Extended Bose–Hubbard model on the four-dimensional hypercubic lattice at fixed chemical potential: moment bootstrap

Each site of the infinite four-dimensional hypercubic lattice holds any number of bosons, n = b†b. A site has 8 neighbours.
H = −Σ_⟨ij⟩ (b_i†b_j + h.c.) + Σ_⟨ij⟩ n_i n_j + 6 Σ n_i(n_i − 1) − 14 Σ n_i.
Bound e, the lowest energy per site over all particle numbers.

Bounds and proved ranges are rounded outwards (lower ends down, upper ends up). Gaps come from the rounded bounds.

For a first lower bound, dropping (b_i − b_j)†(b_i − b_j) ≥ 0 and n_i n_j ≥ 0 from every bond leaves 6n(n − 1) − 22n on each site. For n = 0, 1, 2, … this convex function starts 0, −22, −32, −30, −16, so e ≥ −32.

Trial states give the upper bounds −14.62 from a mean-field product with ⟨n⟩ = 1.27 and |⟨b⟩| = 1.04; −14.69 from a product of clusters of 4 sites.

The bootstrap works with the moments of a large periodic lattice's ground state, which stays a ground state when averaged over the space group, complex conjugation and the global phase. Let 1 be a neighbour of site 0, and average over the choices. Then
e = −14⟨n⟩ + 6⟨b†²b²⟩ − 8⟨b₀†b₁⟩ + 4⟨n₀n₁⟩.
Minimizing this under constraints that the ground state obeys gives a lower bound. For any operators O, the matrix ⟨O†O′⟩ is positive (positivity), and ⟨[H, O]⟩ = 0 (stationarity). As no O can lower the energy, the matrix G(O, O′) = ½⟨O†[H, O′] + O′†[H, O]⟩ is positive too (stability). For example,
G(b, b) = 14⟨n⟩ − 12⟨b†²b²⟩ + 8⟨b₀†b₁⟩ − 8⟨n₀n₁⟩
G(b†, b†) = −14 + 18⟨n⟩ + 12⟨b†²b²⟩ − 8⟨b₀†b₁⟩ + 8⟨n₀n₁⟩
G(n, n) = 8⟨b₀†b₁⟩
G(b², b²) = 16⟨b†²b²⟩ − 24⟨b†³b³⟩ + 16⟨b₀†²b₀b₁⟩ − 16⟨b₀†²b₁†b₀²b₁⟩
G(b†b², b†b²) = 2⟨b†²b²⟩ − 22⟨b†³b³⟩ − 12⟨b†⁴b⁴⟩ + 16⟨b₀†²b₀b₁⟩ − 8⟨b₀†²b₁†b₀²b₁⟩ + 8⟨b₀†³b₀²b₁⟩ − 8⟨b₀†³b₁†b₀³b₁⟩
G(b†², b†²) = −32 + 112⟨n⟩ + 128⟨b†²b²⟩ + 24⟨b†³b³⟩ − 32⟨b₀†b₁⟩ + 64⟨n₀n₁⟩ − 16⟨b₀†²b₀b₁⟩ + 16⟨b₀†²b₁†b₀²b₁⟩
G(b, b†b²) = 2⟨b†²b²⟩ − 12⟨b†³b³⟩ + 8⟨b₀†²b₀b₁⟩ − 8⟨b₀†²b₁†b₀²b₁⟩

The first rung is positivity for the operators 1, b₀², b₀³, and b, b† and n on site 0 and its 8 neighbours. Later rungs add stationarity and stability, which grow with the moments in use, and these groups of operators with their adjoints (not counting any that the first rung has):
hops (16 operators): b_i†b_j, n_j on bonds at site 0
cubics (82 operators): b_i, n_i b_i, n_i b_j, b_i†b_j² on the hops' bonds
pairs (33 operators): b_i², b_i b_j there
quartics (49 operators): b_i†²b_i², b_i†²b_i b_j, n_i n_j there
integers: ⟨O†(n₀ − m)(n₀ − m − 1)O′⟩ is positive, for m = 0…3 and O of degree 2 or less
Each dual certificate is checked in interval arithmetic. Its residual is controlled by a priori bounds ⟨b†ᵏbᵏ⟩ ≤ 2.9, 5.2, 7.8, 9.3, … for k = 1, 2, …, which follow from G(bᵏ, bᵏ) ≥ 0.

Each row keeps the earlier constraints. Where there was a choice, the first column shows the gap that each candidate would leave, and the best was taken. Gaps to −14.69 are relative to the size of the best trial state's hopping energy, which is 8.73.
gap if added | added | moments | largest matrix | e ≥ | gap | seconds (other candidates excluded)
– | first rung | 9 | 10 | −19.61 | 56% | 0.02
– | stationarity and stability | 23 | 10 | −19.61 | 56% | 0.02
hops 13%, cubics 27%, pairs 56%, quartics 51%, integers 51% | hops | 77 | 26 | −15.85 | 13% | 0.07
cubics 8.9%, pairs 10%, quartics 8.2%, integers 13% | quartics | 175 | 75 | −15.41 | 8.2% | 0.3
cubics 7.1%, pairs 8.2%, integers 7.9% | cubics | 511 | 75 | −15.31 | 7.1% | 2
pairs 7.1%, integers 7.1% | integers | 511 | 75 | −15.31 | 7.1% | 2
– | pairs | 511 | 75 | −15.31 | 7.1% | 3
The last rung has 24 stationarity equations. Its gap is 11% without hops, 10% without stability, 7.9% without quartics, 7.7% without cubics and still 7.1% without any one of stationarity, integers or pairs.

Some optimal moments of the first and last rungs follow. They are uncertified, and quantities at an optimum use their unrounded values. Extremizing a moment on the last rung, with the energy held below the best trial state's, proves a range for it. A dash marks a first-rung moment that isn't in e.
moment | first rung | last rung | proved range
⟨n⟩ | 1.40 | 1.29 | 1.16 to 1.37
⟨b†²b²⟩ | 0.56 | 0.92 | 0.65 to 1.11
⟨b₀†b₁⟩ | 1.40 | 1.14 | 0.91 to 1.20
⟨n₀n₁⟩ | 1.96 | 1.59 | 1.25 to 1.76
⟨b†³b³⟩ | – | 0.33 | 0.16 to 0.44
At the last optimum, G(b, b†b²)² ≤ G(b, b) G(b†b², b†b²) reads 1.75² ≤ 3.44 × 4.27. The density is strictly between 1 and 2, which excludes a Mott insulator of integer filling. In all, −15.31 ≤ e ≤ −14.69. Fitted to the last rung's moments, the operator A ≈ b₀ + 0.4n₀b₀ − 0.21 Σ_j b_j + 0.037n₀ Σ_j b_j − 0.0072 Σ_j n_j b_j has ⟨A†A⟩ = 0.011 before rounding, against 1.3 for its first term alone, so its square is a nearly tight constraint.

With stationarity, stability, hops, quartics and cubics added, at other chemical potentials:
coefficient of Σ n | e ≥ | trial state's e | ⟨n⟩
−8 | −8.54 | −8.00 | 0.84 to 1.06
−11 | −11.69 | −11.11 | 1.00 to 1.22
−17 | −19.39 | −18.73 | 1.32 to 1.52
−20 | −23.94 | −23.24 | 1.47 to 1.68